Ground-state bootstrap of two coupled Kerr oscillators with three-photon driving

Bosonic modes a and b have, with no cut-off on the number of quanta,
  H = a†²a² − a†a − (a†³ + a³) + 2b†²b² − 3b†b − 0.25(a†b†a + a†ab).
Bound its lowest eigenvalue E₀ on both sides.

Bounds, including derived ones, are rounded outwards (lower ones down, upper ones up). Widths, growth factors and percentages come from the printed numbers, and keep two significant digits.

H conserves a†a modulo 3. Means are taken in a ground state, averaged over all phase rotations that fix H and complex conjugation, so they are real. The equations of motion are
  [a, H] = 2a†a² − 3a†² − 0.25b†a − 0.25ab − a
  [b, H] = 4b†b² − 0.25a†a − 3b
Stationarity, ⟨[O, H]⟩ = 0, gives
  O = b: 4⟨b†b²⟩ − 0.25⟨a†a⟩ − 3⟨b⟩ = 0
  O = b²: 8⟨b†b³⟩ − 0.5⟨a†ab⟩ − 2⟨b²⟩ = 0
  O = a³: 6⟨a†a⁴⟩ − 9⟨a†²a²⟩ − 0.75⟨a³b⟩ − 0.75⟨b†a³⟩ + 3⟨a³⟩ − 18⟨a†a⟩ − 6 = 0
  O = a†ab: 4⟨a†b†ab²⟩ − 0.25⟨a†²a²⟩ + 3⟨a³b⟩ − 3⟨b†a³⟩ − 3⟨a†ab⟩ − 0.25⟨a†a⟩ = 0
No operator lowers the ground energy, so ⟨O†[H, O]⟩ ≥ 0:
  O = a: −2⟨a†²a²⟩ + 3⟨a³⟩ + 0.5⟨a†ab⟩ + ⟨a†a⟩ ≥ 0
  O = a†: 2⟨a†²a²⟩ − 3⟨a³⟩ − 0.5⟨a†ab⟩ + 3⟨a†a⟩ − 0.5⟨b⟩ − 1 ≥ 0
  O = b: −4⟨b†²b²⟩ + 0.25⟨a†ab⟩ + 3⟨b†b⟩ ≥ 0
  O = b†: 4⟨b†²b²⟩ − 0.25⟨a†ab⟩ + 5⟨b†b⟩ − 3 ≥ 0
  O = a†a: 9⟨a³⟩ ≥ 0
  O = a†b: 2⟨a†²b†a²b⟩ − 4⟨a†b†²ab²⟩ + 0.25⟨a†²a²b⟩ − 3⟨b†a³b⟩ − 0.5⟨a†b†ab²⟩ + 6⟨a†b†ab⟩ − 4⟨b†²b²⟩ + 0.5⟨a†ab⟩ − 0.5⟨b†b²⟩ + 2⟨b†b⟩ ≥ 0

For a short certificate, H equals −12.3 + Σ v†Gv, where the positive pivots of G's Gaussian elimination show that it is a sum of squares:
  v = (b², b†b, a†a, b, b†, 1), G = [0.2, 0, 0, −0.206, 0, 0.115; 0, 1.8, 0, 0.651, −0.445, −2.75; 0, 0, 0.401, −0.165, −0.085, −1.5355; −0.206, 0.651, −0.165, 0.553, −0.115, −0.537; 0, −0.445, −0.085, −0.115, 0.147, 0.982; 0.115, −2.75, −1.5355, −0.537, 0.982, 10.483], pivots ≈ 0.20, 1.8, 0.40, 0.037, 0.016, 0.25
    v†Gv = 0.401a†²a² + 2b†²b² − 0.25(a†b†a + a†ab) − 2.67a†a − 3b†b + 10.63
  v = (a², a†), G = [0.599, −1; −1, 1.67], pivots ≈ 0.60, 5.5×10⁻⁴
    v†Gv = 0.599a†²a² − (a†³ + a³) + 1.67a†a + 1.67
So E₀ ≥ −12.3. With squares only, the optimum has ⟨(a†a − 4)(a†a − 5)⟩ = −0.16, which no whole number of quanta allows. Imposing the sign of such products, near the mean numbers that diagonalization gives for the Kerr modes and their total, closes 0.54% of its distance from the best upper bound found below.

By themselves, squares O†O with O above degree 2 add nothing, since their leading terms can't cancel. They count in the rows that impose both ⟨O†O⟩ ≥ 0 and ⟨O†[H, O]⟩ ≥ 0, which do not use the products. The table has the least and greatest ⟨H⟩ that the constraints allow, for all O up to a degree, from exactly checked semidefinite duals. The width between them is relative to 1.91, the best upper bound's gain over the best coherent state, whose energy is about −7.102.

constraints | free moments | lower | upper | width | seconds
squares only | 16 | −11.968 | none | — | 0.02
squares and such products | 16 | −11.952 | none | — | 0.05
both, degree 2 | 24 | −11.968 | −1.68 | 5.4 | 0.06
both, degree 3 | 52 | −9.91 | −4.70 | 2.7 | 0.2
both, degree 4 | 94 | −9.0190 | −8.61 | 0.21 | 2
both, degree 5 | 152 | −9.0093937 | −8.919 | 0.047 | 16

A trial state with 30 oscillator states a mode gives E₀ ≤ −9.0093917. With constraints left out at degree 4, each bound's distance from the opposite end of the best interval, [−9.0093937, −9.0093917], grows by the factor in brackets:

restriction | lower | upper
O above degree 2 only annihilates | −11.61 (×270) | −2.97 (×15)
O above degree 2 has at most one creation operator | −11.04 (×210) | −7.59 (×3.6)
no O above degree 2 mixes modes | −9.095 (×8.9) | −7.84 (×2.9)
⟨O†[H, O]⟩ ≥ 0 only to degree 3, stationarity kept | −9.021 (×1.2) | −8.41 (×1.5)
⟨O†O⟩ only to degree 3 | −9.81 (×83) | −5.97 (×7.6)

With ⟨H⟩ at most the trial state's energy, the constraints bound other means, beside uncertified values.

mean of | certified at degree 4 | an optimum with squares only
a†a | [3.452, 3.550] | 4.40
b†b | [1.3169, 1.3245] | 1.40
a†²a² | [12.57, 12.93] | 15.07
a†b†ab | [4.58, 4.74] | 6.17

The best coherent state, rounded to a = 1.9 and b = 1, gives E₀ ≤ −7.100. On the Fock states |2, 1⟩, |2, 2⟩, |5, 1⟩, |5, 2⟩, |8, 1⟩,
  H = [−3, −0.5√2, −2√15, 0, 0; −0.5√2, −2, 0, −2√15, 0; −2√15, 0, 12, −1.25√2, −4√21; 0, −2√15, −1.25√2, 13, 0; 0, 0, −4√21, 0, 45],
and the vector (1, 0.37, 0.6, 0.19, 0.21) gives E₀ ≤ −7.88. The ratio ⟨a†²a²⟩/⟨a†a⟩² is in [0.997, 1.086], which doesn't decide between bunching and antibunching.